Pairing of 16 active spin-½ atoms in shells of a 2:1 prolate trap: quasi-spin bounds

The model keeps seven levels at ε = 0, 1, 2, 3, 4, 5, 6 (in model units), with room for Ω = 1, 1, 3, 3, 6, 6, 10 time-reversed pairs. All 16 spin-½ atoms are paired (seniority 0). With p_j pairs in level j, and S₊ = Σ S_j₊ creating a pair in any state,
H = 2 p₂ + 4 p₃ + 6 p₄ + 8 p₅ + 10 p₆ + 12 p₇ − G S₊S₋, G = 0.5.
Bound the lowest energy E in this sector.

Bounds are rounded outwards (lower ones down, upper ones up), and the terms that go into them to the safe side. Gaps come from the printed numbers, unless stated otherwise.

The levels are quasi-spins 1/2, 1/2, 3/2, 3/2, 3, 3, 5, with S_j₊S_j₋ = p_j(Ω_j − p_j + 1). The Fermi sea p = (1, 1, 3, 3, 0, 0, 0) gives E ≤ 32 − 0.5·(1·1 + 1·1 + 3·1 + 3·1) = 28. The total quasi-spin is ≤ 15, so its Casimir gives S₊S₋ ≤ 8·23 = 184 and E ≥ 32 − 0.5·184 = −60. The state φ that attains 184 fills each level to 4/15, and has energy (4/15)·260 − 92 ≤ −22.6.

Cauchy–Schwarz. With weights w = 0.07, 0.07, 0.12, 0.12, 0.19, 0.17, 0.26 of sum 1, S₊S₋ ≤ Σ S_j₊S_j₋/w_j, so H ≥ Σ f_j(p_j) with convex f_j:
f₁ = −(0.5/0.07) p(2 − p), increments −7.1
f₂ = 2 p − (0.5/0.07) p(2 − p), increments −5.1
f₃ = 4 p − (0.5/0.12) p(4 − p), increments −8.5, −0.2, 8.2
f₄ = 6 p − (0.5/0.12) p(4 − p), increments −6.5, 1.8, 10.2
f₅ = 8 p − (0.5/0.19) p(7 − p), increments −7.8, −2.5, 2.7, 8.0, 13.3, 18.5
f₆ = 10 p − (0.5/0.17) p(7 − p), increments −7.6, −1.8, 4.1, 10.0, 15.9, 21.8
f₇ = 12 p − (0.5/0.26) p(11 − p), increments −7.2, −3.4, 0.5, 4.3, …, 27.4
The 8 smallest increments end at −3.4 (next: −2.5) and give p = (1, 1, 1, 1, 1, 1, 2), so E ≥ −7.15 − 5.15 − 8.5 − 6.5 − 7.79 − 7.65 − 10.62 ≥ −53.4.

Pair vibrations (RPA). Close the lowest three levels, with five pairs and energy 14. Let b = S_j₋/√Ω_j above and S_j₊/√Ω_j below. Then b†b is at most the number of excitations and [b, b†] ≤ 1, so Bogoliubov's sum of squares for true bosons, if stable, still bounds H from below. Give the bosons the coupling 0.086, and bound the other 0.414 of G by the Casimir. The modes solve
1/z + 1/(z − 2) + 3/(z − 4) + 3/(6 − z) + 6/(8 − z) + 6/(10 − z) + 10/(12 − z) = 1/0.086.
At z = 5.2 the left side is at most 0.193 + 0.313 + 2.500 + 3.750 + 2.143 + 1.250 + 1.471 < 1/0.086, so this chemical potential is stable, and the roots below that are ≤ 0.1, 2.11 and 4.67. Their shifts from the closed levels give the zero-point energy, and the three extra pairs count at the chemical potential, so E ≥ 14 + 3·5.2 − (0.1 − 0) − (2.11 − 2) − (4.67 − 4) − 0.414·184 ≥ −47.5.

Two-level pieces. Write H as a sum of six pieces, each with one step of the spectrum and a share of G, so that E is at least the sum of their minima. With q pairs above level k, a piece is tridiagonal in q, for two quasi-spins that Perron–Frobenius makes maximal.
k | piece | quasi-spins | q | lowest ≥
1 | 2 q − 0.03 S₊S₋ | 1/2, 29/2 | 7 to 8 | 9.04
2 | 2 q − 0.065 S₊S₋ | 1, 14 | 6 to 8 | 1.98
3 | 2 q − 0.1 S₊S₋ | 5/2, 25/2 | 3 to 8 | −6.42
4 | 2 q − 0.105 S₊S₋ | 4, 11 | 0 to 8 | −9.30
5 | 2 q − 0.11 S₊S₋ | 7, 8 | 0 to 8 | −13.54
6 | 2 q − 0.09 S₊S₋ | 10, 5 | 0 to 8 | −12.94
Piece 1 has diagonal (9.14, 10.72) and off-diagonal −0.03·(√176). Shifted by −9.04, its pivots are 0.100, 0.096 > 0.
Piece 2 has diagonal (2.9, 3.86, 5.08) and off-diagonal −0.065·(√308, √336). Shifted by −1.98, its pivots are 0.920, 0.466, 0.051 > 0.
Piece 3 has diagonal (−1.4, −1.6, −1.4, −0.8, 0.2, 1.6) and off-diagonal −0.1·(√440, √840, √1080, √1064, √720). Shifted by 6.42, its pivots are 5.02, 3.94, 2.89, 1.88, 0.969, 0.59 > 0.
Summing all six, E ≥ −31.18.

Barta. No off-diagonal element of H is positive, so E is at least the least local energy Hψ/ψ of any ψ > 0. With the amplitude Π x_j^p_j on each placement of the 8 pairs, Hψ/ψ = Σ 2ε_j p_j − G[8 + (Σ p_j/x_j)(Σ (Ω_j − p_j) x_j)]. For x = 1, 0.886, 0.762, 0.654, 0.556, 0.491, 0.44, the five lowest of the 1,042 fillings p and the highest are
(1, 1, 3, 0, 3, 0, 0): 38 − 0.5·(8 + 11.46136·10.976) ≥ −28.90
(1, 1, 0, 0, 6, 0, 0): 50 − 0.5·(8 + 12.9201·11.594) ≥ −28.90
(0, 0, 0, 0, 2, 6, 0): 76 − 0.5·(8 + 15.8171·12.758) ≥ −28.90
(1, 1, 3, 3, 0, 0, 0): 32 − 0.5·(8 + 10.653·10.682) ≥ −28.90
(1, 0, 0, 0, 6, 1, 0): 58 − 0.5·(8 + 13.829·11.989) ≥ −28.90
(0, 1, 3, 0, 0, 0, 4): 62 − 0.5·(8 + 14.1566·11.884) ≥ −26.12
So E ≥ −28.90.

The projected BCS state (S₁₊ + 0.86 S₂₊ + 0.74 S₃₊ + 0.63 S₄₊ + 0.55 S₅₊ + 0.48 S₆₊ + 0.43 S₇₊)⁸|0⟩/8! has a squared norm of about 485, the t⁸ coefficient of (1 + t) (1 + 0.7396 t) (1 + 0.5476 t)³ (1 + 0.3969 t)³ (1 + 0.3025 t)⁶ (1 + 0.2304 t)⁶ (1 + 0.1849 t)¹⁰. It has ⟨p⟩ ≈ 0.563, 0.484, 1.22, 0.987, 1.62, 1.31, 1.82 and, from unrounded values, Σ 2ε_j⟨p_j⟩ ≤ 59.6304 and ⟨S₊S₋⟩ ≥ 174.1806, so E ≤ 59.6304 − 0.5·174.1806 ≤ −27.459. Barta's least and greatest local energies Hψ/ψ for a converged ψ > 0 (1,042 components, 70 ms) give −27.466 ≤ E ≤ −27.465, with ⟨p⟩ ≈ 0.565, 0.485, 1.22, 0.999, 1.62, 1.32, 1.79. That upper bound is a gain of 55.465 on the sea, of which this projected state misses 0.011%.

The column G = 0.5 gives the gap from each lower bound above to −27.465, as a share of that gain. The other two use their own gains, and retuned, unrounded bounds.
method | G = 0.125 | G = 0.5 | G = 2 | time
Casimir | 771% | 59% | 11% | <1 ms
Cauchy–Schwarz | 282% | 47% | 24% | 90 ms
bosons | 272% | 36% | 7.5% | 0.2 s
two-level pieces | 161% | 6.7% | 0.29% | 0.3 s
Barta | 94% | 2.6% | 0.10% | 0.1 s